Band bottom of a rectangular array of quantum dots with plane group p2mg

A particle in the infinite continuum has H = −∇²/(4π²) + V. The cell is spanned by perpendicular vectors of lengths 1 and 0.8. With centres in fractional coordinates, V = −1.5 in discs of radius 0.17 centred at (1/4, 0.2) and (3/4, 0.8); and V = 0 elsewhere. Bound its least energy E₀.

Bounds are rounded outwards (lower ones down, upper ones up), and each term in a sum's upper bound is rounded up. Percentage widths come from the printed numbers.

The discs fill f = 2×π×0.17²/0.8 ≈ 0.22698 of the cell. So ⟨V⟩ ≈ −0.34047, its variance is σ² ≈ 0.3948, and −1.5 ≤ E₀ ≤ −0.340. Wave vectors are listed in the reciprocal basis, so exp(2πi G·r) is periodic for integers G = (h, j), and |G|² = h² + 1.5625j². The ground state is periodic, and every wave but the constant has kinetic energy t = |G|² ≥ 1. Temple's bound fails, since 1 − 1.5 doesn't exceed ⟨V⟩. Capping all those t at 1 lowers H to 1 + V minus the projector on the constant. So E is a lower bound if 1 + V − E is positive, with harmonic mean at least 1. At E = −0.885 that mean is 1/(0.22698/0.385 + 0.77302/1.885) ≈ 1.0004.

The Fourier coefficients are V(G) = V f F S, where F = 2J₁(x)/x at x = 2π|G| × radius, and S is the mean of exp(−2πi G·r) over the centres. Let w sum |V(G)|² over a set of equivalent G, so that by Parseval the w total σ². Among the first shells, it vanishes for (1, 0) and (3, 0). Off the constant, H ≥ t − 1.5, so by the Schur complement any E below −0.5 with Σ w/(t − 1.5 − E) ≤ ⟨V⟩ − E is a lower bound. Try E = −0.524, with F and w calculated from unrounded values:

G | count | t | x | F | S | w | w/(t − 0.976) ≤
(0, 1) | 2 | 1.5625 | 1.34 | 0.793 | 0.309 | 0.01393 | 0.0238
(1, 1) | 4 | 2.5625 | 1.71 | 0.676 | −0.951 | 0.1919 | 0.1210
(2, 0) | 2 | 4 | 2.14 | 0.528 | −1 | 0.06470 | 0.0214
(2, 1) | 4 | 5.5625 | 2.52 | 0.391 | −0.309 | 0.00676 | 0.0015
(0, 2) | 2 | 6.25 | 2.67 | 0.337 | −0.809 | 0.0173 | 0.0033
(1, 2) | 4 | 7.25 | 2.88 | 0.267 | −0.588 | 0.0114 | 0.0019

The remaining 0.0888, or 22% of σ², has t ≥ 10.25 and adds at most 0.0096. The total, 0.1825, is under ⟨V⟩ − E ≥ 0.1835, so E₀ ≥ −0.524, which beats −0.885.

In real space, cut out a disc of radius 0.296 around each dot, with a free (Neumann) wall, which can only lower the energy. These don't overlap, and H ≥ 0 between them. At E = −0.597 the radial solution J₀(qr) has q ≈ 5.971, no node, and u′/u ≈ −3.502 at r = 0.17. The outer solution, with decay rate 4.855 and no slope at the wall, has the lower value −3.505 there. Joined, they make a positive u with Hu ≥ Eu, so E₀ ≥ −0.597, which is no better than −0.524.

Now keep all waves below t = Λ, and write [g] for a function's matrix in them. Schur's bound subtracts ([V²] − [V]²)/(Λ − 1.5 − E) from [V]. Capping the kinetic energy at Λ replaces [V] by [1/(Λ + V − E)]⁻¹ − Λ + E, since a positive g is at least [1/g]⁻¹. Either way, E is a lower bound if t plus that matrix has no eigenvalue below E.

waves | Λ | Ritz (upper) | Schur | capped | width/(⟨V⟩ − E₀) | time
1 | 1 | −0.34 | −1.06 | −0.89 | 419% | 4 ms
9 | 4 | −0.432 | −0.529 | −0.507 | 57% | 4 ms
23 | 10.25 | −0.467 | −0.482 | −0.480 | 9.9% | 6 ms
71 | 29 | −0.4708 | −0.4735 | −0.4734 | 2.0% | 14 ms
199 | 80.6 | −0.47152 | −0.47207 | −0.47207 | 0.42% | 56 ms
603 | 239 | −0.47165 | −0.47177 | −0.47177 | 0.091% | 0.7 s

So −0.47177 ≤ E₀ ≤ −0.47165. From 71 waves on, the width falls about as Λ^−1.5. The Ritz state has kinetic energy 0.15, and 42% of its weight in the discs, which fill 23%.

Second-order perturbation theory has Σw/t ≈ 0.0089 + 0.0749 + 0.0162 + 0.0012 + 0.0028 + 0.0016, plus at most 0.0087. Its energy, in [−0.455, −0.446], is provably too high.

At other strengths:

V scaled by | ⟨V⟩ | capped, one wave | E₀ from 199 waves
−1 | 0.340 | 0.144 | [0.2538, 0.2542]
0.25 | −0.085 | −0.116 | [−0.0923, −0.0922]
1 | −0.340 | −0.885 | [−0.47207, −0.47152]
4 | −1.362 | −5.259 | [−3.5277, −3.5195]